A Landau-level droplet of four spin-polarized fermions at L = 23 with inverse-square repulsion: bounds from smaller clusters

Four spin-polarized fermions in the plane are restricted to one Landau level, with orbitals of angular momentum 0, 1, 2, … and total angular momentum L = 23, which leaves 72 states. A pair of relative angular momentum m (odd) has the energy V_m = 1/m, which is 1/r² in the lowest level, scaled. Bound the least interaction energy E.

Bounds are rounded outwards (lower ones down, upper ones up), the certificate's constant down, and the first term of each S(x) up. Gaps come from the printed numbers.

The energy is Σ V_m n_m, where n_m ≥ 0 is the mean number of pairs with that m, so conditions on the n_m bound it from below. The m of the 6 pairs sum to 4/2 times the part of L that isn't in the centre of mass, so Σ m n_m ≤ 4·23/2 = 46, a mean m ≤ 23/3. The optimum, on the convex hull of V_m, is n₇ = 4 and n₉ = 2, with V₇ = 1/7 and V₉ = 1/9, so E ≥ 4·(1/7) + 2·(1/9) → 0.79.

The guiding-centre structure factor at wave number √x is a mean square. Averaged over directions, that says S(x) = 2 exp(x/2) + Σ n_m L_m(x) ≥ 0, with Laguerre's L_m. With the first term rounded up, that optimum has S(0.5) ≈ 2.57 + 4·(−0.518) + 2·(−0.453) ≈ −0.4. Imposing it at 19 points up to x = 5 gives 0.86, at n₅ ≈ 1.92, n₇ ≈ 2.12 and n₁₁ ≈ 1.96 (rounded afterwards). The rounded certificate is V_m ≥ 0.3898 − 0.0221 m + 0.178 L_m(0.5) for m = 1, 3, …, 23, so E ≥ 6·0.3898 − 0.0221·46 − 0.178·2.57 ≥ 0.86.

Clusters give another bound. Let e_k(M) be the least energy of k particles with angular momentum M. Any k of the four have the same energy per pair as the whole, and a mean internal M ≤ 23(k − 1)/3, so the lower convex hull of e_k over all M ≤ 23 bounds that energy. Only M near the mean are listed, but the hull also takes in the others, bounded by diagonalization or by the hull for k − 1.
k = 3, mean M ≤ 46/3: for M = 11 to 20, e₃ ≥ 0.7236, 0.55, 0.55, 0.5452, 0.4305, 0.4305, 0.4269, 0.3541, 0.3541, 0.3525. The hull rests on M = 15 and 18, so E ≥ (6/3)·[(8/9)·0.4305 + (1/9)·0.3541] ≥ 0.84.

From above, the best single configuration, in the orbitals 0, 6, 8, 9, has n₁, n₃, …, n₁₅ ≈ 0.60, 1.76, 1.48, 0.53, 0.28, 0.24, 0.25, 0.48 and, from all its unrounded n_m, E ≤ 1.69. Diagonalization gives 0.002, 0.88, 1.88, 1.19, 0.72, 0.55, 0.42, 0.25 and E ≤ 1.03, with one unit of L in the centre of mass.
bound | largest matrix | E ≥ | gap/1.03 | time
pairs | 1 | 0.79 | 23% | –
pairs and S(x) | 1 | 0.86 | 17% | 3 ms
k = 3 | 33 | 0.84 | 18% | 20 ms

For L = 20 to 25, the best of these methods, rerun at each L, put E in [0.99, 1.25], [0.95, 1.19], [0.90, 1.03], [0.86, 1.03], [0.82, 1.01], [0.79, 0.99].